CH₃⁸⁺ as an irregular cluster: a lower bound from the local energy, built term by term

An electron moves around these fixed nuclei, with positions (x, y, z) in bohr:
  1: charge 6 at (0, 0, 0)
  2: charge 1 at (−0.25, −0.15, 0.12)
  3: charge 1 at (0.02, −0.36, 0.02)
  4: charge 1 at (0.32, −0.13, 0.11)
E is the ground-state energy. In atomic units, without the constant repulsion between the nuclei, H = −∇²/2 + V, where V is the sum over the nuclei of −(charge)/(distance from the nucleus). Write Δ for ∇².
A variational calculation with many Gaussians gives E ≈ −26.515 (computed). The task is to prove a lower bound without a basis set.

Terms that are alike share a coefficient, and are written as sums:
  Σ is over all the nuclei
  Σ_A is over nucleus 1
  Σ_B is over nucleus 2
  Σ_C is over nucleus 3
  Σ_D is over nucleus 4
  Σ_K is over the pair (1, 2), 0.32 apart
  Σ_L is over the pair (1, 3), 0.36 apart
  Σ_M is over the pair (1, 4), 0.36 apart
  Σ_O is over the pair (3, 4), 0.39 apart
  Σ_T is over the triple (1, 2, 3)
Inside a sum, a, b and d are the electron's distances from the first, second and third nucleus. So |∇a| = 1 and Δa = 2/a, and c = ∇a·∇b is the cosine of the angle between the directions to the two nuclei. Also r² = x² + y² + z².

The local energy of φ = exp(−S) is
  W = Hφ/φ = V + ΔS/2 − |∇S|²/2.
For any state ψ, integration by parts gives ⟨ψ|H − W|ψ⟩ = ∫|∇ψ − ψ∇φ/φ|²/2 ≥ 0, so E ≥ inf W (Barta's inequality). Here S must be finite inside the region. It may have cusps, but no kink across a surface, which would add a delta function to W. W is concave in the coefficients of S, so optimizing them is a convex problem with one constraint for each configuration, and only a few constraints are active. Adding a multiple of f to S changes W at the rate Δf/2 − ∇S·∇f. It can raise the best bound by at most its coefficient times the sum of these rates, weighted by the active constraints' Lagrange multipliers. Limits are for ε → 0⁺. Where W diverges, the constraint is that its leading coefficient is not negative, and the rates are those of that coefficient. The rates use the printed coefficients. Multipliers and optimized values are only computed. The multipliers add up to 1, apart from those where W diverges, and negligible ones are left out. “Proved” means that W ≥ the bound was verified for all configurations by interval arithmetic on boxes, with 1/r as a coordinate far away, and with each pole bounded through its coefficient. Proved bounds are rounded down, and the gaps and their percentages come from the bounds and E as printed.

Start with S = α Σ_A(a) + β Σ_B(a) + γ Σ_C(a) + δ Σ_D(a), a product of orbitals on all the nuclei. W's poles at the nuclei must not be negative, so α ≥ 6, β ≥ 1, γ ≥ 1 and δ ≥ 1. But far away all the ∇a are parallel, so |∇S|² tends to at least 81, and the best bound is only −81/2. S needs each cusp only near its own nucleus.

Each new term comes from a scan of simple ones, with additive constants sized from the variational calculation. Every candidate in turn is added, with all the coefficients roughly optimized, and one is picked by how close its bound comes to the computed E, with a penalty for a long formula. The other candidates shown are sampled afterwards, favouring those that gain, but leaving out any that beat it or nearly tie. Pairs of the candidates shown are tried too, though some may be skipped. A pair is kept only if it looks clearly better than those tried that include the term picked and have no tiny coefficient. The search also tries dropping a term that it added earlier, or changing any additive constant in it. These tries are reported only when they are adopted.

Round 1. About 420 candidates are tried for a term ηf, including these:
  f = ln(2 Σ_A(exp(−8a)) + Σ_B(exp(−8a)) + Σ_C(exp(−8a)) + Σ_D(exp(−8a))).
  f = Σ_L((a − b)²/(a + b)²), Δf = Σ_L(4(a − b)/(a(a + b)²) − 4(a − b)/(b(a + b)²) + 4(1 − c)/(a + b)² − 4(a − b)²/(a(a + b)³) − 4(a − b)²/(b(a + b)³) + 12(1 + c)(a − b)²/(a + b)⁴).
  f = Σ_L((a − b)²), Δf = Σ_L(12 − 4a/b − 4b/a − 4c).
  f = xyz/(0.1 + r²)², Δf = 24r²xyz/(0.1 + r²)⁴ − 36xyz/(0.1 + r²)³.
  f = Σ_O(ln(a + b)), Δf = Σ_O(2/(a(a + b)) + 2/(b(a + b)) − 2(1 + c)/(a + b)²).
  f = ln(10 Σ_A(exp(−3a)) + Σ_B(exp(−3a)) + Σ_C(exp(−3a)) + Σ_D(exp(−3a))).
With all the coefficients optimized again:
  f | best η | bound
  ln(2 Σ_A(exp(−8a)) + Σ_B(exp(−8a)) + Σ_C(exp(−8a)) + Σ_D(exp(−8a))) | −0.16 | −27.6
  Σ_L((a − b)²/(a + b)²) | −0.26 | −33.3
  Σ_L((a − b)²) | −1.1 | −30.9
  xyz/(0.1 + r²)² | no gain (meaning under about 1% of what is left to gain)
  Σ_O(ln(a + b)) | 0.077 | −37.9
  ln(10 Σ_A(exp(−3a)) + Σ_B(exp(−3a)) + Σ_C(exp(−3a)) + Σ_D(exp(−3a))) | −1.7 | −27.1
Keep ln(10 Σ_A(exp(−3a)) + Σ_B(exp(−3a)) + Σ_C(exp(−3a)) + Σ_D(exp(−3a))), so that S = α Σ_A(a) + β Σ_B(a) + γ Σ_C(a) + δ Σ_D(a) + η ln(10 Σ_A(exp(−3a)) + Σ_B(exp(−3a)) + Σ_C(exp(−3a)) + Σ_D(exp(−3a))).
With η = −1.7, δ = 0.05, γ = 0.05, β = 0.07 and α = 1.486, E ≥ −27.08 is proved, which leaves a gap of 0.57 to the computed E.
At the optimum, the active constraints are:
  (1) (0.029, −0.008, −0.136), 0.14 from nucleus 1: multiplier 0.64
  (2) (0.01, −0.03, 0.19), 0.19 from nucleus 1: multiplier 0.29
  (3) (−0.28, −0.17, 0.14), 0.041 from nucleus 2: multiplier 0.07

Round 2. About 410 candidates are tried for a term ζf, including these:
  f = ln(Σ(1/(0.5 + a))), for which, with m for the sum, ∇m = Σ((−1/(0.5 + a)²)∇a), Δm = Σ(2/(0.5 + a)³ − 2/(a(0.5 + a)²)) and Δf = Δm/m − |∇m|²/m².
  f = z²/(0.1 + r²)², Δf = 2/(0.1 + r²)² − 28z²/(0.1 + r²)³ + 24r²z²/(0.1 + r²)⁴.
  f = ln(Σ_A(exp(−8a)) + 0.2 Σ_B(exp(−8a)) + Σ_C(exp(−8a)) + Σ_D(exp(−8a))).
  f = ln(0.5 Σ_A(exp(−5a)) + Σ_B(exp(−5a)) + Σ_C(exp(−5a)) + Σ_D(exp(−5a))).
  f = Σ_K(ln(a² + b²)), Δf = Σ_K(12/(a² + b²) − 4a²/(a² + b²)² − 4b²/(a² + b²)² − 8abc/(a² + b²)²).
The rates are left out, because not all their weighted sums are reliable.
With all the coefficients optimized again:
  f | best ζ | bound
  ln(Σ(1/(0.5 + a))) | 0.44 | −26.84
  z²/(0.1 + r²)² | −0.00088 | −27.01
  ln(Σ_A(exp(−8a)) + 0.2 Σ_B(exp(−8a)) + Σ_C(exp(−8a)) + Σ_D(exp(−8a))) | 0.021 | −27.01
  ln(0.5 Σ_A(exp(−5a)) + Σ_B(exp(−5a)) + Σ_C(exp(−5a)) + Σ_D(exp(−5a))) | 0.053 | −26.98
  Σ_K(ln(a² + b²)) | −0.0093 | −26.98
Keep ln(Σ(1/(0.5 + a))), so that S = α Σ_A(a) + β Σ_B(a) + γ Σ_C(a) + δ Σ_D(a) + η ln(10 Σ_A(exp(−3a)) + Σ_B(exp(−3a)) + Σ_C(exp(−3a)) + Σ_D(exp(−3a))) + ζ ln(Σ(1/(0.5 + a))).
With ζ = 0.44, η = −2.14, δ = 0.11, γ = 0.12, β = 0.144 and α = 0.53, E ≥ −26.86 is proved, which leaves a gap of 0.35.
At the optimum, the active constraints are:
  (1) (0.037, −0.052, −0.145), 0.16 from nucleus 1: multiplier 0.62
  (2) (0, 0.02, 0.17), 0.17 from nucleus 1: multiplier 0.27
  (3) (0.014, 0.075, −0.038), 0.085 from nucleus 1: multiplier 0.07
  (4) (1/ε, 0.1/ε, 0), far away: multiplier 0.04
  (5) (ε − 0.25, −0.15, 0.12), on nucleus 2: εW → β − 0.555η − 0.751ζ − 1 (to three digits), multiplier 1.4

Round 3. About 410 candidates are tried for a term κf, including these:
  f = ln(Σ_A(exp(−12a)) + 0.03 Σ_B(exp(−12a)) + Σ_C(exp(−12a)) + Σ_D(exp(−12a))).
  f = Σ_K(a/(0.5 + b)), Δf = Σ_K(2/(a(0.5 + b)) − 2a/(b(0.5 + b)²) − 2c/(0.5 + b)² + 2a/(0.5 + b)³).
  f = Σ_K(a/(0.05 + b)), Δf = Σ_K(2/(a(0.05 + b)) − 2a/(b(0.05 + b)²) − 2c/(0.05 + b)² + 2a/(0.05 + b)³).
  f = Σ_L(ab/(a + b)), Δf = Σ_L(2a/(b(a + b)) + 2b/(a(a + b)) + 2c/(a + b) − 2a(2 + c)/(a + b)² − 2b(2 + c)/(a + b)² + 4ab(1 + c)/(a + b)³).
With all the coefficients optimized again:
  f | rates at (1), (2), (3), (4), (5) | weighted sum | best κ | bound
  ln(Σ_A(exp(−12a)) + 0.03 Σ_B(exp(−12a)) + Σ_C(exp(−12a)) + Σ_D(exp(−12a))) | 12, 14, −57, 88, −5.3 | 3.3 | 0.0077 | −26.82
  Σ_K(a/(0.5 + b)) | −0.16, −0.74, 5.2, 0, −1.3 | −1.8 | −0.054 | −26.76
  Σ_K(a/(0.05 + b)) | 0.077, −0.81, 9.9, 0, −130 | −180 | −0.0016 | −26.77
  Σ_L(ab/(a + b)) | −0.83, −0.87, 2.6, −3.7, 0 | −0.72 | −0.063 | −26.81
Keep Σ_K(a/(0.5 + b)), so that S = α Σ_A(a) + β Σ_B(a) + γ Σ_C(a) + δ Σ_D(a) + η ln(10 Σ_A(exp(−3a)) + Σ_B(exp(−3a)) + Σ_C(exp(−3a)) + Σ_D(exp(−3a))) + ζ ln(Σ(1/(0.5 + a))) + κ Σ_K(a/(0.5 + b)).
With κ = −0.06, ζ = 0.39, η = −1.96, δ = 0.12, γ = 0.121, β = 0.139 and α = 1.057, E ≥ −26.77 is proved, which leaves a gap of 0.26.
At the optimum, the active constraints are:
  (1) (0.003, 0.003, 0.184), 0.18 from nucleus 1: multiplier 0.58
  (2) (0.04, −0.09, −0.16), 0.19 from nucleus 1: multiplier 0.19
  (3) (−0.02, 0.08, −0.03), 0.088 from nucleus 1: multiplier 0.18
  (4) (−1/ε, 0, −0.2/ε), far away: multiplier 0.05
  (5) (0.02 + ε, −0.36, 0.02), on nucleus 3: εW → γ − 0.595η − 0.733ζ − 1 (to three digits), multiplier 1.1

Round 4. About 400 candidates are tried for a term νf, including these:
  f = z/(0.1 + r²), Δf = 8r²z/(0.1 + r²)³ − 10z/(0.1 + r²)².
  f = Σ_O(b/(0.05 + a)), Δf = Σ_O(2/(b(0.05 + a)) − 2b/(a(0.05 + a)²) − 2c/(0.05 + a)² + 2b/(0.05 + a)³).
  f = Σ_K((a − b)⁴), Δf = Σ_K(8(a − b)³/a − 8(a − b)³/b + 24(1 − c)(a − b)²).
  f = x²/(0.1 + r²), Δf = 2/(0.1 + r²) − 14x²/(0.1 + r²)² + 8r²x²/(0.1 + r²)³.
  f = Σ_L(a/(a + b)), Δf = Σ_L(2/(a(a + b)) − 2(2 + c)/(a + b)² − 2a/(b(a + b)²) + 4a(1 + c)/(a + b)³).
  f = Σ_M(ln(a + b)), Δf = Σ_M(2/(a(a + b)) + 2/(b(a + b)) − 2(1 + c)/(a + b)²).
With all the coefficients optimized again:
  f | rates at (1), (2), (3), (4), (5) | weighted sum | best ν | bound
  z/(0.1 + r²) | −63, 55, 30, 0, 0 | −21 | −0.00077 | −26.750
  Σ_O(b/(0.05 + a)) | 5.8, −1.3, 3.1, 0, −160 | −170 | −0.00029 | −26.738
  Σ_K((a − b)⁴) | 0.14, 0.15, −0.10, 0, 0 | 0.092 | 0.12 | −26.756
  x²/(0.1 + r²) | 7.5, 6.3, 8.6, 0, 0 | 7.1 | 0.0026 | −26.747
  Σ_L(a/(a + b)) | −2.0, −3.6, 4.2, 0, −2.8 | −4.2 | −0.015 | −26.718
  Σ_M(ln(a + b)) | −2.7, −5.9, −2.1, 0, 0 | −3.1 | −0.022 | −26.704
Keep Σ_M(ln(a + b)), so that S = α Σ_A(a) + β Σ_B(a) + γ Σ_C(a) + δ Σ_D(a) + η ln(10 Σ_A(exp(−3a)) + Σ_B(exp(−3a)) + Σ_C(exp(−3a)) + Σ_D(exp(−3a))) + ζ ln(Σ(1/(0.5 + a))) + κ Σ_K(a/(0.5 + b)) + ν Σ_M(ln(a + b)).
With ν = −0.022, κ = −0.1, ζ = 0.29, η = −1.85, δ = 0.145, γ = 0.113, β = 0.12 and α = 1.381, E ≥ −26.712 is proved, which leaves a gap of 0.20.
At the optimum, the active constraints with the largest multipliers, apart from those where W diverges, are:
  (1) (−0.09, −0.06, −0.17), 0.20 from nucleus 1: multiplier 0.43
  (2) (−0.08, 0.08, 0), 0.11 from nucleus 1: multiplier 0.2
  (3) (0.02, 0.01, 0.16), 0.16 from nucleus 1: multiplier 0.18
  (4) (0.12, −0.02, 0.06), 0.14 from nucleus 1: multiplier 0.16

Round 5. About 400 candidates are tried for a term τf, including these:
  f = Σ_B(√(0.1 + a²)), Δf = Σ_B(3/√(0.1 + a²) − a²/((0.1 + a²)√(0.1 + a²))).
  f = y²/√(0.1 + r²), Δf = −7y²/((0.1 + r²)√(0.1 + r²)) + 3r²y²/((0.1 + r²)²√(0.1 + r²)) + 2/√(0.1 + r²).
  f = ln(Σ(1/(0.1 + a))), for which, with m for the sum, ∇m = Σ((−1/(0.1 + a)²)∇a), Δm = Σ(2/(0.1 + a)³ − 2/(a(0.1 + a)²)) and Δf = Δm/m − |∇m|²/m².
  f = xyz/(0.1 + r²)².
  f = xyz/(0.05 + r²)², Δf = 24r²xyz/(0.05 + r²)⁴ − 36xyz/(0.05 + r²)³.
  f = Σ_T(abd/(a + b + d)³).
  f = Σ_T(ln(a + b + d)).
With all the coefficients optimized again:
  f | best τ | bound
  Σ_B(√(0.1 + a²)) | 0.095 | −26.678
  y²/√(0.1 + r²) | 0.0097 | −26.697
  ln(Σ(1/(0.1 + a))) | −0.0025 | −26.702
  xyz/(0.1 + r²)² | no gain
  xyz/(0.05 + r²)² | no gain
  Σ_T(abd/(a + b + d)³) | no gain
  Σ_T(ln(a + b + d)) | −0.026 | −26.647
Keep Σ_T(ln(a + b + d)), so that S = α Σ_A(a) + β Σ_B(a) + γ Σ_C(a) + δ Σ_D(a) + η ln(10 Σ_A(exp(−3a)) + Σ_B(exp(−3a)) + Σ_C(exp(−3a)) + Σ_D(exp(−3a))) + ζ ln(Σ(1/(0.5 + a))) + κ Σ_K(a/(0.5 + b)) + ν Σ_M(ln(a + b)) + τ Σ_T(ln(a + b + d)).
With τ = −0.026, ν = −0.026, κ = −0.1, ζ = 0.2, η = −1.763, δ = 0.138, γ = 0.134, β = 0.132 and α = 1.606, E ≥ −26.652 is proved, which leaves a gap of 0.14.
At the optimum, the active constraints with the largest multipliers, apart from those where W diverges, are:
  (1) (−0.05, 0.13, 0.01), 0.14 from nucleus 1: multiplier 0.32
  (2) (−0.03, −0.01, −0.25), 0.25 from nucleus 1: multiplier 0.28
  (3) (0.11, −0.01, 0.06), 0.13 from nucleus 1: multiplier 0.2
  (4) (−0.07, −0.12, 0.06), 0.15 from nucleus 1: multiplier 0.17

Round 6. About 400 candidates are tried for a term ξf, including these:
  f = Σ_D(1/(0.05 + a²)), Δf = Σ_D(8a²/(0.05 + a²)³ − 6/(0.05 + a²)²).
  f = y²/(0.05 + r²)², Δf = 2/(0.05 + r²)² − 28y²/(0.05 + r²)³ + 24r²y²/(0.05 + r²)⁴.
  f = Σ_O(ab/(0.05 + a + b)), Δf = Σ_O(2a/(b(0.05 + a + b)) + 2b/(a(0.05 + a + b)) + 2c/(0.05 + a + b) − 2a(2 + c)/(0.05 + a + b)² − 2b(2 + c)/(0.05 + a + b)² + 4ab(1 + c)/(0.05 + a + b)³).
  f = ln(1.5 Σ_A(exp(−6a)) + Σ_B(exp(−6a)) + Σ_C(exp(−6a)) + Σ_D(exp(−6a))).
  f = ln(30 Σ_A(exp(−12a)) + Σ_B(exp(−12a)) + Σ_C(exp(−12a)) + Σ_D(exp(−12a))).
With all the coefficients optimized again:
  f | best ξ | bound
  Σ_D(1/(0.05 + a²)) | no gain
  y²/(0.05 + r²)² | −0.000021 | −26.646
  Σ_O(ab/(0.05 + a + b)) | 0.056 | −26.631
  ln(1.5 Σ_A(exp(−6a)) + Σ_B(exp(−6a)) + Σ_C(exp(−6a)) + Σ_D(exp(−6a))) | 0.046 | −26.625
  ln(30 Σ_A(exp(−12a)) + Σ_B(exp(−12a)) + Σ_C(exp(−12a)) + Σ_D(exp(−12a))) | −0.0068 | −26.619
Keep ln(30 Σ_A(exp(−12a)) + Σ_B(exp(−12a)) + Σ_C(exp(−12a)) + Σ_D(exp(−12a))), so that S = α Σ_A(a) + β Σ_B(a) + γ Σ_C(a) + δ Σ_D(a) + η ln(10 Σ_A(exp(−3a)) + Σ_B(exp(−3a)) + Σ_C(exp(−3a)) + Σ_D(exp(−3a))) + ζ ln(Σ(1/(0.5 + a))) + κ Σ_K(a/(0.5 + b)) + ν Σ_M(ln(a + b)) + τ Σ_T(ln(a + b + d)) + ξ ln(30 Σ_A(exp(−12a)) + Σ_B(exp(−12a)) + Σ_C(exp(−12a)) + Σ_D(exp(−12a))).
With ξ = −0.007, τ = −0.02, ν = −0.025, κ = −0.12, ζ = 0.2, η = −1.65, δ = 0.147, γ = 0.1332, β = 0.137 and α = 1.839, E ≥ −26.623 is proved, which leaves a gap of 0.11.

In all, S = 1.839 Σ_A(a) + 0.137 Σ_B(a) + 0.1332 Σ_C(a) + 0.147 Σ_D(a) − 1.65 ln(10 Σ_A(exp(−3a)) + Σ_B(exp(−3a)) + Σ_C(exp(−3a)) + Σ_D(exp(−3a))) + 0.2 ln(Σ(1/(0.5 + a))) − 0.12 Σ_K(a/(0.5 + b)) − 0.025 Σ_M(ln(a + b)) − 0.02 Σ_T(ln(a + b + d)) − 0.007 ln(30 Σ_A(exp(−12a)) + Σ_B(exp(−12a)) + Σ_C(exp(−12a)) + Σ_D(exp(−12a)))
gives E ≥ −26.623. The gap is 0.41% of the binding energy, −E.